Building Bazley's bound for ¹A₁, ³A₁ and ³B₂ in BH₂⁵⁺ (equilateral triangle, R = 1 bohr)

Two electrons move in the continuum around fixed nuclei: B, H(1) and H(2) form an equilateral triangle of side R, where R = 1. In atomic units Ĥ = h₁ + h₂ + 1/r₁₂, with h = −∇²/2 − 5/r_B − 1/r_H(1) − 1/r_H(2). Energies omit the nuclear repulsion, 1/1 + 2·5/1 = 11. The point group is C2v, with B at (0, 0, 0.25), H(1) at (0, 0.50, −0.62) and H(2) at (0, −0.50, −0.62). In each of the sectors ¹A₁ (totally symmetric), ³A₁ and ³B₂ (transforming like y), the levels are E₀ ≤ E₁ ≤ …, with each multiplet counted once. Which configurations carry the lower bound on E₀?

Bounds are rounded outwards (lower ones down, upper ones up). Gaps and percentages come from the printed numbers.

The states of h below −2 are counted by the eigenvalues above 1 of its Birman–Schwinger kernel. Expanding that in 1518 Sturmians, with a bound on the rest, shows that eigenvalue number 15 is at most 0.903, so there are only 14: 7×a₁ + 3×b₂ + 3×b₁ + a₂. Gaussian orbitals |i⟩ approximate those, and 7×a₁ + 4×b₂ + 3×b₁ + a₂ more, marked °, allow for correlation. Bounds on their residuals prove h ≥ Σ eᵢ|i⟩⟨i| − 2(1 − P), where P projects on all 29. These are the main ones used below, with their radius about the centre of charge, their mean inverse distance from each kind of centre (which shows where they sit) and their e:

orbital | √⟨r²⟩ | ⟨1/r_B⟩ | ⟨1/r_H(1)⟩ | e
1a₁ | 0.419 | 4.99 | 1.01 | −14.512
2a₁ | 0.895 | 1.37 | 1.54 | −5.900
1b₂ | 0.978 | 1.31 | 1.10 | −5.064
3a₁ | 1.3 | 1.34 | 0.66 | −4.395
2b₂ | 1.5 | 0.84 | 0.95 | −2.938
4a₁ | 1.6 | 0.84 | 0.87 | −2.882
5a₁ | 2.0 | 0.68 | 0.68 | −2.605
3b₂ | 2.2 | 0.65 | 0.56 | −2.389
7a₁ | 2.6 | 0.64 | 0.41 | −2.154
8a₁° | 1.7 | 0.97 | 0.94 | −1.270
4b₂° | 1.7 | 0.99 | 0.94 | −1.199
9a₁° | 1.7 | 1.08 | 1.12 | −0.793
5b₂° | 1.6 | 0.93 | 1.46 | −0.734
10a₁° | 1.8 | 1.08 | 0.88 | −0.620
13a₁° | 0.68 | 4.05 | 1.28 | 5.001
7b₂° | 0.72 | 3.35 | 1.06 | 5.835
14a₁° | 0.67 | 6.99 | 0.95 | 8.992

Without repulsion a configuration has its bare energy, the sum of its e. A state with an electron outside P is only known to lie above −14.512 − 2 = −16.512, a ceiling on every bound from these orbitals. Bazley's projection restores part of the repulsion: by Cauchy–Schwarz, 1/r₁₂ is at least the operator that is (Q r₁₂ Q)⁻¹ on a set Q of configurations and 0 elsewhere, so that replacement lowers every level. A bound is set either by an eigenvalue of the matrix inside Q or by something left outside. Q starts from the lowest configuration. Each later step adds the lowest one outside if that holds the bound down, and otherwise the one that gains most at that step. The first few give a certificate: with their bare energies D on a diagonal and a rounded matrix M ≥ Q r₁₂ Q, completing squares in D + M⁻¹ − x leaves as many negative ones as there are eigenvalues below x. That is done with the exact M⁻¹ and shown rounded, without terms under 0.0005, and rounding M and x can leave it a little below the table's row for the same configurations. The conclusions use each table's last row, and not these short certificates.

¹A₁ has 14·15/2 (a₁⊗a₁) + 7·8/2 (b₂⊗b₂) + 6·7/2 (b₁⊗b₁) + 2·3/2 (a₂⊗a₂) = 157 configurations. From above, 128 correlated Gaussians give −26.0619, which leaves 2.9621 to recover from bare (1a₁)².

added to Q | its bare energy | bound set by | E₀ ≥ | recovered
(1a₁)² | −14.512 − 14.512 = −29.024 | Q's matrix | −26.744 | 77.0%
1a₁ 3a₁ | −14.512 − 4.395 = −18.907 | Q's matrix | −26.697 | 78.6%
1a₁ 14a₁° | −14.512 + 8.992 = −5.520 | Q's matrix | −26.644 | 80.3%
1a₁ 2a₁ | −14.512 − 5.900 = −20.412 | Q's matrix | −26.608 | 81.6%
1a₁ 9a₁° | −14.512 − 0.793 = −15.305 | Q's matrix | −26.582 | 82.4%
1a₁ 7a₁ | −14.512 − 2.154 = −16.666 | Q's matrix | −26.556 | 83.3%
1a₁ 10a₁° | −14.512 − 0.620 = −15.132 | Q's matrix | −26.518 | 84.6%
all 157 |  | Q's matrix | −26.261 | 93.3%

For the first three, with x = −26.654:

rows of M | rows of M⁻¹, to four decimals | diagonal of D + M⁻¹ − x
0.440  −0.104  −0.065 | 2.3838  0.2564  0.3414 | 0.0138
−0.104  1.084  −0.088 | 0.2564  0.9629  0.1950 | 8.7099
−0.065  −0.088  0.520 | 0.3414  0.1950  1.9987 | 23.1327

The quadratic form is about 23.133(v₃ + 0.015v₁ + 0.008v₂)² + 8.708(v₂ + 0.029v₁)² + 0.0013v₁². Outside Q nothing is below 1a₁ 2a₁ at −20.412, so E₀ ≥ −26.654, against the table's −26.644.

³A₁ has 14·13/2 (a₁⊗a₁) + 7·6/2 (b₂⊗b₂) + 6·5/2 (b₁⊗b₁) + 2·1/2 (a₂⊗a₂) = 128 configurations. From above, 256 correlated Gaussians give −19.3212, which leaves 1.0908 to recover from bare 1a₁ 2a₁.

added to Q | its bare energy | bound set by | E₀ ≥ | recovered
1a₁ 2a₁ | −14.512 − 5.900 = −20.412 | Q's matrix | −19.444 | 88.7%
1a₁ 4a₁ | −14.512 − 2.882 = −17.394 | Q's matrix | −19.425 | 90.5%
1a₁ 8a₁° | −14.512 − 1.270 = −15.782 | Q's matrix | −19.409 | 92.0%
1a₁ 5a₁ | −14.512 − 2.605 = −17.117 | Q's matrix | −19.395 | 93.2%
1a₁ 13a₁° | −14.512 + 5.001 = −9.511 | Q's matrix | −19.386 | 94.1%
1a₁ 9a₁° | −14.512 − 0.793 = −15.305 | Q's matrix | −19.379 | 94.7%
2a₁ 3a₁ | −5.900 − 4.395 = −10.295 | Q's matrix | −19.373 | 95.3%
all 128 |  | Q's matrix | −19.330 | 99.2%

For the first three, with x = −19.41:

rows of M | rows of M⁻¹, to four decimals | diagonal of D + M⁻¹ − x
1.033  −0.204  −0.124 | 1.0166  0.1668  0.1296 | 0.0146
−0.204  1.635  −0.504 | 0.1668  0.7038  0.2316 | 2.7198
−0.124  −0.504  1.621 | 0.1296  0.2316  0.6988 | 4.3268

The quadratic form is about 4.327(v₃ + 0.030v₁ + 0.054v₂)² + 2.707(v₂ + 0.059v₁)² + 0.0012v₁². Outside Q nothing is below 1a₁ 3a₁ at −18.907, so E₀ ≥ −19.41, against the table's −19.409.

³B₂ has 14·7 (a₁⊗b₂) + 6·2 (b₁⊗a₂) = 110 configurations. From above, 256 correlated Gaussians give −18.4472, which leaves 1.1288 to recover from bare 1a₁ 1b₂.

added to Q | its bare energy | bound set by | E₀ ≥ | recovered
1a₁ 1b₂ | −14.512 − 5.064 = −19.576 | Q's matrix | −18.583 | 88.0%
1a₁ 3b₂ | −14.512 − 2.389 = −16.901 | Q's matrix | −18.558 | 90.2%
1a₁ 5b₂° | −14.512 − 0.734 = −15.246 | Q's matrix | −18.542 | 91.6%
1a₁ 4b₂° | −14.512 − 1.199 = −15.711 | Q's matrix | −18.531 | 92.6%
1a₁ 7b₂° | −14.512 + 5.835 = −8.677 | Q's matrix | −18.521 | 93.5%
1a₁ 2b₂ | −14.512 − 2.938 = −17.450 | Q's matrix | −18.511 | 94.3%
1b₂ 3a₁ | −5.064 − 4.395 = −9.459 | Q's matrix | −18.505 | 94.9%
all 110 |  | Q's matrix | −18.457 | 99.1%

For the first three, with x = −18.543:

rows of M | rows of M⁻¹, to four decimals | diagonal of D + M⁻¹ − x
1.007  −0.258  −0.117 | 1.0500  0.1614  0.1342 | 0.0170
−0.258  2.073  −0.474 | 0.1614  0.5452  0.1867 | 2.1872
−0.117  −0.474  1.485 | 0.1342  0.1867  0.7436 | 4.0406

The quadratic form is about 4.041(v₃ + 0.033v₁ + 0.046v₂)² + 2.179(v₂ + 0.071v₁)² + 0.0015v₁². Outside Q nothing is below 1a₁ 2b₂ at −17.450, so E₀ ≥ −18.543, against the table's −18.542.

Taking out of the full Q every configuration with an orbital of one symmetry lowers the bounds by:

orbitals | ¹A₁ | ³A₁ | ³B₂
a₁ | 2.763 (to bare (1a₁)²) | 1.082 (to bare 1a₁ 2a₁) | 1.119 (to bare 1a₁ 1b₂)
b₂ | 0.047 | 0.007 | 1.119 (to bare 1a₁ 1b₂)
b₁ | 0.045 | 0.006 | 0.006
a₂ | 0.001 | under 0.001 | 0.006

The full bounds took 15 s. In the vector that attains each (uncertified), the slack comes from the projected repulsion and from replacing h by e. Those two parts reach from the unrounded bound up to that vector's own true energy, and so need not add up to the gap to the Gaussians' upper bound. That gap is also given relative to the ionization energy (the ion's ground energy, from a separate trial function, less this level's upper bound: −14.512 + 26.061 = 11.549 for ¹A₁, −14.512 + 19.321 = 4.809 for ³A₁, −14.512 + 18.447 = 3.935 for ³B₂).

sector | leading weights | true − projected repulsion | ⟨h₁ + h₂⟩ − bare | gap
¹A₁ | (1a₁)² 0.992, 1a₁ 2a₁ 0.0024, 1a₁ 3a₁ 0.0023 | 2.8713 − 2.6658 = 0.2055 | 0.0080 | 0.1991 (1.7%)
³A₁ | 1a₁ 2a₁ 0.988, 1a₁ 4a₁ 0.0043, 1a₁ 3a₁ 0.0027 | 1.0511 − 1.0438 = 0.0073 | 0.0028 | 0.0088 (0.18%)
³B₂ | 1a₁ 1b₂ 0.983, 1a₁ 3b₂ 0.0088, 1a₁ 2b₂ 0.0049 | 1.0758 − 1.0672 = 0.0086 | 0.0030 | 0.0098 (0.25%)